The Neumann gap of a polyomino of 26 squares

· · · · A B · ·
· · C · D · · ·
· · E · F G H I
J · K L M · · ·
N O P Q R S T ·
U · V · W · X ·
· · Y · Z · · ·

With ∂ψ/∂n = 0 on the boundary of these 26 unit squares, the continuum −∇² has λ₁ = 0. Bound λ₂. Where does the comparison with a graph lose?

Bounds are rounded outwards (lower ones down, upper ones up). Widths come from the printed bounds.

Let m be the mean of ψ on a square. Over adjacent pairs, Σ(m − m′)² ≤ ∫|∇ψ|², and the variance within the squares is at most ∫|∇ψ|²/π². Adding the variances between and within them gives 1/λ₂ ≤ 1/a + 1/π², where a is the gap of the squares' graph Laplacian.

Dropping KP and LQ leaves a tree. Join every pair of squares by its path. By Cauchy–Schwarz, 26/a is at most the largest total length of the paths through one link.

link | smaller side | sizes | each side's summed distances to it | total length
MR | ABCDEFGHIKLM | 12, 14 | 29, 36 | 12×14 + 14×29 + 12×36 = 1006
QR | JNOPQUVY | 8, 18 | 19, 50 | 8×18 + 18×19 + 8×50 = 886
PQ | JNOPUVY | 7, 19 | 12, 68 | 7×19 + 19×12 + 7×68 = 837
FM | ABDFGHI | 7, 19 | 12, 60 | 7×19 + 19×12 + 7×60 = 781
OP | JNOU | 4, 22 | 5, 90 | 4×22 + 22×5 + 4×90 = 558
LM | CEKL | 4, 22 | 6, 69 | 4×22 + 22×6 + 4×69 = 496
NO | JNU | 3, 23 | 2, 112 | 3×23 + 23×2 + 3×112 = 451
KL | CEK | 3, 23 | 3, 91 | 3×23 + 23×3 + 3×91 = 411
DF | ABD | 3, 23 | 3, 85 | 3×23 + 23×3 + 3×85 = 393
FG | GHI | 3, 23 | 3, 85 | 3×23 + 23×3 + 3×85 = 393
RS | STX | 3, 23 | 3, 71 | 3×23 + 23×3 + 3×71 = 351
EK | CE | 2, 24 | 1, 114 | 2×24 + 24×1 + 2×114 = 300
AD | AB | 2, 24 | 1, 108 | 2×24 + 24×1 + 2×108 = 288
GH | HI | 2, 24 | 1, 108 | 2×24 + 24×1 + 2×108 = 288
PV | VY | 2, 24 | 1, 96 | 2×24 + 24×1 + 2×96 = 264
ST | TX | 2, 24 | 1, 94 | 2×24 + 24×1 + 2×94 = 260
RW | WZ | 2, 24 | 1, 74 | 2×24 + 24×1 + 2×74 = 220
CE | C | 1, 25 | 0, 138 | 25 + 138 = 163
JN | J | 1, 25 | 0, 136 | 25 + 136 = 161
NU | U | 1, 25 | 0, 136 | 25 + 136 = 161
AB | B | 1, 25 | 0, 132 | 25 + 132 = 157
HI | I | 1, 25 | 0, 132 | 25 + 132 = 157
VY | Y | 1, 25 | 0, 120 | 25 + 120 = 145
TX | X | 1, 25 | 0, 118 | 25 + 118 = 143
WZ | Z | 1, 25 | 0, 98 | 25 + 98 = 123

So a ≥ 13/503 and λ₂ ≥ 0.0257. The full Laplacian has the diagonal (2, 1, 1, 2, 2, 3, 2, 2, 1, 1, 3, 3, 3, 3, 2, 4, 3, 4, 2, 2, 1, 2, 2, 1, 1, 1). With 0.072 taken off it, the pivots are 1.93, 0.409, 0.928, 0.752, 0.850, 1.60, 1.30, 1.16, 0.066, 0.928, 1.75, 2.36, −1.22, 1.85, 1.39, 2.55, 2.13, 4.59, 1.71, 1.34, 0.103, 1.08, 1.67, 0.178, 0.0038, 0.268. Only M's is negative, so a > 0.072 and λ₂ ≥ 0.0714. From above, try a bilinear ψ with these corner values:

  ·   ·   ·   ·  23  23  24   ·   ·
  ·   ·  −8  −8  21  22  24   ·   ·
  ·   ·  −8  −8  16  16  18  22  23
−20 −20  −8  −6   5  11  19  22  23
−20 −18 −11  −6  −1   1   0   1   ·
−20 −18 −12  −9  −2  −1   1   1   ·
−20 −20 −12 −12  −2  −2   1   1   ·
  ·   · −13 −13  −2  −2   ·   ·   ·

Summed from A to Z, ∫|∇ψ|² = (16 + 16 + 0 + 184 + 16 + 474 + 210 + 76 + 6 + 16 + 96 + 474 + 496 + 24 + 256 + 124 + 244 + 28 + 12 + 4 + 16 + 36 + 4 + 0 + 6 + 0)/6 = 1417/3, ∫ψ² = (17830 + 19468 + 2304 + 12748 + 2032 + 5412 + 9312 + 14800 + 18228 + 13696 + 2208 + 372 + 820 + 13008 + 7960 + 3310 + 850 + 34 + 6 + 22 + 13696 + 4572 + 112 + 36 + 5628 + 144)/36 = 42152/9 and ∫ψ = 3/4. Without its mean, ψ gives λ₂ ≤ 0.101. On triangles of diameter h, Crouzeix–Raviart elements with Liu's correction, and conforming linear ones, give these lower and upper bounds:

h | edges | lower | upper | width/upper | time
1 | 181 | 0.079 | 0.103 | 23% | 10 ms
1/2 | 674 | 0.0851 | 0.0948 | 10% | 20 ms
1/4 | 2596 | 0.0878 | 0.0917 | 4.3% | 40 ms
1/8 | 10184 | 0.0889 | 0.0905 | 1.8% | 0.4 s (also bounding λ₃ to λ₆)

Test each step on an accurate normalized trial state, of energy 0.08971 (uncertified). Its Σ(m − m′)² is 0.0733, which is 82% of that energy. Its means carry 99.3% of the norm, and their Rayleigh quotient on the graph is 0.0738, against a ≈ 0.0721. The largest jumps in m are 0.12 at FM, 0.088 at LM, 0.086 at DF and 0.083 at OP.